Two proposed lower bounds for masses 1, 1 and 1 and charges −1, −1 and 12

In the 3D continuum (ħ = 1), three particles with masses 1, 1 and 1 and charges −1, −1 and 12 have
H = p₁²/2 + p₂²/2 + p₃²/2 + 1/r₁₂ − 12/r₁₃ − 12/r₂₃.
E is the bottom of the spectrum at zero total momentum, with no exchange symmetry imposed.
Test these claims.
(a) Give each attracted particle half of p₃²/2, for reduced masses 2/3 and 2/3, and drop the repulsion: E ≥ −(2/3)·12²/2 − (2/3)·12²/2.
(b) p₃² = (p₁ + p₂)² ≤ 2p₁² + 2p₂² decouples the particles, with masses 1/3 and 1/3. Dropping the repulsion, E ≥ −(1/3)·12²/2 − (1/3)·12²/2.

Final and intermediate bounds are rounded outwards (lower ones down, upper ones up), with their coefficients rounded in the safe direction. Gaps come from the printed bounds.

1. A trial state. Any state's mean energy bounds E from above. Put r₁₂ = x + y, r₁₃ = x + z, r₂₃ = y + z, with volume r₁₂r₁₃r₂₃ dx dy dz. For the weight exp(−αx − βy − γz), let Π = αβγ. In units of 1/Π³, the overlap (the integral of 1) is 2(α + β + γ)(αβ + αγ + βγ) − 4Π, and the integral of 1/r₁₂ is 2α²β² + (α + β + γ)Π. By parts, ψ = e^(−F) has ⟨p²⟩ = ⟨∇²F⟩/2. Between two exponentials with exponents a, b and a′, b′ at a particle, its p² gives (a + b)(a′ + b′) − (ab′ + a′b)(1 − cos θ), with θ the angle there, and the integral of 1 − cos θ₁ is 4α²(β + γ). Take ψ = φ + χ, with φ = exp(−2r₁₂ − 4r₁₃ − 7r₂₃) and χ = exp(−2r₁₂ − 7r₁₃ − 4r₂₃).
φ² has (α, β, γ) = (12, 18, 22), Π = 4752 and overlap 2·52·876 − 4·4752 = 72096. 1/r₁₂ gives 2·216² + 247104 = 340416, 1/r₁₃ gives 2·264² + 247104 = 386496 and 1/r₂₃ gives 2·396² + 247104 = 560736.
Then p₁² gives 2·340416 + 4·386496 = 2226816, p₂² gives 2·340416 + 7·560736 = 4605984 and p₃² gives 4·386496 + 7·560736 = 5471136. The kinetic energy is (1/2)·2226816 + (1/2)·4605984 + (1/2)·5471136 = 6151968 and the net attraction is −340416 + 12·386496 + 12·560736 = 11026368.
φχ has (α, β, γ) = (15, 15, 22), Π = 4950 and overlap 2·52·885 − 4·4950 = 72240. 1/r₁₂ gives 2·225² + 257400 = 358650, 1/r₁₃ gives 2·330² + 257400 = 475200 and 1/r₂₃ gives 2·330² + 257400 = 475200. The three 1 − cos θ give 33300, 33300 and 58080.
Then p₁² gives 54·72240 − 22·33300 = 3168360, p₂² gives 54·72240 − 22·33300 = 3168360 and p₃² gives 121·72240 − 65·58080 = 4965840. The kinetic energy is (1/2)·3168360 + (1/2)·3168360 + (1/2)·4965840 = 5651280 and the net attraction is −358650 + 12·475200 + 12·475200 = 11046150.
χ² mirrors φ², so φχ counts with the relative weight (24/25)³ = 0.884736. The sums are about 136009.3 for the norm, 11151860 for the kinetic energy and 20799290 for the attraction.
Multiplying the exponents by λ gives ⟨H⟩ ≤ 81.9934λ² − 152.925λ. At λ ≈ 0.9325, E ≤ −152.925²/(4·81.9934) ≤ −71.304.

2. A bound that holds. Dropping p₃²/2 leaves the masses 1 and 1 around a fixed centre. Without 1/r₁₂ the ground state is exp(−12r₁₃ − 12r₂₃), at −72 − 72 = −144, and the next level is 54 higher. The bare ground state has ⟨r₁₂⟩ = 35/(16·12) = 35/192, so by Cauchy–Schwarz 1/r₁₂ is at least 1/(35/192) times its projector. That lifts this one state and leaves the next level where it is.
E ≥ −144 + min(1/(35/192), 54) = −4848/35 ≥ −138.515.

3. The claims.
(a) comes to −96, and is sound. The two atoms don't commute, but a sum of operators is at least the sum of their minima.
(b) comes to −48, and is false: the trial state lies at least 23.304 below it. That raises the kinetic energy, where a lower bound has to lower it.

Result: −96 ≤ E ≤ −71.304. Relative to the trial state's total binding, 71.304, the gaps are 94.3% (Bazley) and 34.6% (claim (a)).